Weighted clusters for the spin-1/2 Heisenberg model in a field on the diamond lattice, h = 2

Spins 1/2 sit on the infinite diamond lattice. Its 3D cell has two sites (A1, A2), and A2(1,0,0) is A2 shifted by (1,0,0) cells. Each cell's four bonds are equivalent, with J = 1: A1–A2, A1–A2(1,0,0), A1–A2(0,1,0), A1–A2(0,0,−1).
H = Σ J Sᵢ·Sⱼ − h Σ Sᶻᵢ counts each bond once, with h = 2 and ħ = 1. Bound the ground-state energy per site, e.

Bounds are rounded outwards (lower ones down, upper ones up), and a tiny safety margin can shift even round values. Unless stated otherwise, gaps and percentages come from the printed numbers.

Let c be the mean of ⟨S·S⟩ over the bonds and m that of ⟨Sᶻ⟩ over the sites. Then e = 2c − 2m. Let each bond take the field 0.5 |J| from each end. One bond splits by its total Sᶻ, with levels −0.75, 0.25, −0.25, 0.75. Term by term, e ≥ −2 × 0.75 = −1.5000.

Any state bounds e from above. These repeat a unit along the given cell vectors, perhaps with commuting or disjoint gates on top, so that interval arithmetic can evaluate them on the infinite lattice.
optimized unit | repeated by | e ≤
two unentangled spins | (1,0,0) (0,1,0) (0,0,1) | −0.75 + 10⁻⁶
two spins with 4 commuting gates exp(−iθSᶻSᶻ), one a bond, in local axes | (1,0,0) (0,1,0) (0,0,1) | −0.8284
one 16-site cluster | (2,−1,0) (1,0,2) (0,2,0) | −0.8073
one 14-site cluster joined by three 4-site and one 2-site gate | (2,−1,0) (1,0,2) (0,2,1) | −0.8376

For Anderson's cluster bound, spread one cell's total couplings, 4 for c and −4 for m, over the matching terms in a cluster, to make an operator W. Averaged over its symmetry copies, ⟨W⟩ = 2e in the ground state, so e ≥ λ/2 for its lowest eigenvalue λ. The weights can be tuned, and other terms added with weights that cancel over equivalent places, since neither changes that average. These are six of 24 clusters tried with tuned weights, each the best trade-off of bound and simplicity in its size range, except IV, picked as a weaker contrast:
I, A1 with its four neighbours: A1, A2, A2(1,0,0), A2(0,1,0), A2(0,0,−1)
II, a bond with its six neighbours: A1, A2, A1(−1,0,0), A1(0,−1,0), A1(0,0,1), A2(1,0,0), A2(0,1,0), A2(0,0,−1)
III, A1 with three of its four neighbours and six further sites: A1, A2(1,0,0), A2(0,1,0), A2(0,0,−1), A1(1,−1,0), A1(−1,1,0), A1(1,0,1), A1(−1,0,−1), A1(0,1,1), A1(0,−1,−1)
IV, A1 with three of its four neighbours and six further sites: A1, A2(1,0,0), A2(0,1,0), A2(0,0,−1), A1(1,0,0), A1(0,1,0), A1(0,0,−1), A2(1,1,0), A2(1,0,−1), A2(0,1,−1)
V, A1 with its four neighbours and six further sites: A1, A2, A2(1,0,0), A2(0,1,0), A2(0,0,−1), A1(−1,0,0), A1(0,−1,0), A1(0,0,1), A1(1,0,0), A1(0,1,0), A1(0,0,−1)
VI, A1 with its four neighbours and nine further sites: A1, A2, A2(1,0,0), A2(0,1,0), A2(0,0,−1), A1(1,0,0), A1(0,1,0), A1(0,0,−1), A1(1,−1,0), A1(−1,1,0), A1(1,0,1), A1(−1,0,−1), A1(0,1,1), A1(0,−1,−1)

The table has certified lower bounds on e, with the number of free weights in brackets. The gap is from a row's best bound to the best trial state's energy, relative to that energy's magnitude, 0.8376.
cluster | sites | bonds | equal weights | tuned weights | added pair terms | added three-site terms | gap | seconds
I | 5 | 4 | −1.3501 | −0.9419 (1) | none free | none free | 12% | 0.2
II | 8 | 7 | −1.2162 | −0.9130 (2) | −0.8920 (6) | −0.8876 (13) | 6.0% | 1
III | 10 | 9 | −1.2078 | −0.9399 (3) | −0.9251 (11) | −0.9216 (42) | 10% | 3
IV | 10 | 12 | −0.9985 | −0.9504 (1) | −0.9307 (3) | −0.9235 (12) | 10% | 2
V | 11 | 10 | −1.1187 | −0.9063 (7) | −0.8811 (27) | −0.8767 (101) | 4.7% | 45
VI | 14 | 13 | −1.2226 | −0.8907 (7) | −0.8691 (35) | not run | 3.8% | 33
On VI, tuned weights close 86% of the gap from −1.2226 and added pair terms 5.6%. The 8 sites of II beat the 10 of IV by 0.0359.

Number the sites of VI from 1 to 14. Each row's terms share its weight evenly.
for | terms | equal weight | mean in a ground state of that W | tuned weight
c | 1–2 | 4/13 | 0.153 | 0.39
c | 1–3, 1–4, 1–5 | 12/13 | −0.321 | 1.99
c | 3–6, 4–7, 5–8 | 12/13 | −0.381 | 0.54
c | 3–9, 3–11, 4–10, 4–13, 5–12, 5–14 | 24/13 | −0.381 | 1.08
m | 1 | −2/7 | 0.376 | −1.33
m | 2 | −2/7 | 0.492 | −0.17
m | 3, 4, 5 | −6/7 | −0.290 | −1.86
m | 6, 7, 8 | −6/7 | 0.445 | −0.21
m | 9, 10, 11, 12, 13, 14 | −12/7 | 0.445 | −0.43
Equal weights let m be −0.290 on site 3 but 0.492 on the equivalent site 2. Tuning gives these two terms the weights −0.62 and −0.17, and both means become 0.187 in a mixture of the tuned W's lowest states. For total Sᶻ = 0, 1, 2, 3, 4, W's lowest levels are −1.7447, −1.7684, −1.7817, −1.7811, −1.7567, and no other sector goes below the least of them. With these rounded weights, interval Cholesky factorization proves W ≥ −1.7818, so e ≥ −0.8909. The table's −0.8907 comes from a separate certificate, with the weights tuned to seven decimals.

That optimum still tells apart operators that the lattice makes equivalent. Added terms equalize the sets (a), (b) and (c) in turn, each the best of up to four tried, using 16 of the 28 further free weights.
set | added terms | mean just before its turn | weight
(a) | SˣSˣ + SʸSʸ on 1–6, 1–7, 1–8 | 0.164 | −0.037
(a) | SˣSˣ + SʸSʸ on 1–9, 1–10, 1–11, 1–12, 1–13, 1–14 | 0.164 | −0.777
(a) | SˣSˣ + SʸSʸ on 2–3, 2–4, 2–5 | 0.194 | 0.23
(a) | SˣSˣ + SʸSʸ on 3–4, 3–5, 4–5 | 0.164 | −0.216
(a) | SˣSˣ + SʸSʸ on 6–7, 6–8, 7–8 | 0.204 | 0.022
(a) | SˣSˣ + SʸSʸ on 6–9, 6–11, 7–10, 7–13, 8–12, 8–14 | 0.240 | 0.505
(a) | SˣSˣ + SʸSʸ on 9–11, 10–13, 12–14 | 0.240 | 0.281
(a) | SˣSˣ + SʸSʸ on 9–14, 10–12, 11–13 | 0.204 | −0.008
(b) | Sᶻ₁Sᶻ₆, Sᶻ₁Sᶻ₇, Sᶻ₁Sᶻ₈ | 0.035 | 0.012
(b) | Sᶻ₁Sᶻ₉, Sᶻ₁Sᶻ₁₁, Sᶻ₁Sᶻ₁₃, Sᶻ₁Sᶻ₁₀, Sᶻ₁Sᶻ₁₂, Sᶻ₁Sᶻ₁₄ | 0.035 | −0.316
(b) | Sᶻ₂Sᶻ₃, Sᶻ₂Sᶻ₄, Sᶻ₂Sᶻ₅ | 0.050 | 0.188
(b) | Sᶻ₃Sᶻ₄, Sᶻ₃Sᶻ₅, Sᶻ₄Sᶻ₅ | 0.029 | 0
(b) | Sᶻ₆Sᶻ₇, Sᶻ₆Sᶻ₈, Sᶻ₇Sᶻ₈ | 0.023 | −0.009
(b) | Sᶻ₆Sᶻ₁₁, Sᶻ₇Sᶻ₁₃, Sᶻ₆Sᶻ₉, Sᶻ₇Sᶻ₁₀, Sᶻ₈Sᶻ₁₂, Sᶻ₈Sᶻ₁₄ | 0.060 | 0.104
(b) | Sᶻ₉Sᶻ₁₁, Sᶻ₁₀Sᶻ₁₃, Sᶻ₁₂Sᶻ₁₄ | 0.063 | 0.061
(b) | Sᶻ₁₀Sᶻ₁₂, Sᶻ₁₁Sᶻ₁₃, Sᶻ₉Sᶻ₁₄ | 0.022 | −0.04
(c) | SˣSˣ + SʸSʸ on 2–9, 2–10, 2–11, 2–12, 2–13, 2–14 | −0.190 | −0.183
(c) | SˣSˣ + SʸSʸ on 3–7, 3–8, 4–6, 4–8, 5–6, 5–7 | −0.176 | 0.196
(c) | SˣSˣ + SʸSʸ on 3–13, 3–14, 4–11, 4–12, 5–9, 5–10 | −0.176 | −0.013
The nine earlier weights are now 0.456, 1.794, 0.601, 1.149, −1.28, −0.171, −1.936, −0.23, −0.383. With this rounding, W ≥ −1.7400, so e ≥ −0.8700, a gain of 0.0209. With unrounded weights, the three steps bring 80%, 17% and 3% of the gain. The table's −0.8691 comes from a separate certificate, with all 35 free weights tuned to seven decimals.

The best lower bound is the table's entry for VI with added pair terms, whose certificate isn't printed. So −0.8691 ≤ e ≤ −0.8376, which is 0.0876 to 0.1191 below the unentangled state's −0.75. Diagonalizing 16 sites with periods (2,−1,0) (1,0,2) (0,2,0) gives an uncertified −0.8645.
uncertified mean | optimum of cluster VI | best trial state | difference × coefficient in e
c | −0.2446 | −0.2217 | 0.0458
m | 0.1900 | 0.1971 | −0.0142
The last column adds up to 0.0316, which differs from cluster VI's gap of 0.0315 owing to rounding.

Retuning cluster V, without added terms, at other values of h gives these bounds, beside its uncertified means:
h | e ≥ | c | m
0.5 | −0.7443 | −0.36 | 0.04
1 | −0.7750 | −0.35 | 0.08
1.5 | −0.8294 | −0.31 | 0.14
2.5 | −1.0110 | −0.22 | 0.23
3 | −1.1402 | −0.13 | 0.29
4 | −1.5001 | 0.16 | 0.46
Used as a trial state at another h, the original ground state has energy e + (−m)(h − 2), which can't be below that row's bound. Since e ≤ −0.8376, h = 3 gives m ≤ (−1.1402 + 0.8376)/(−1) ≤ 0.303 and h = 1 gives m ≥ (−0.7750 + 0.8376)/1 ≥ 0.062.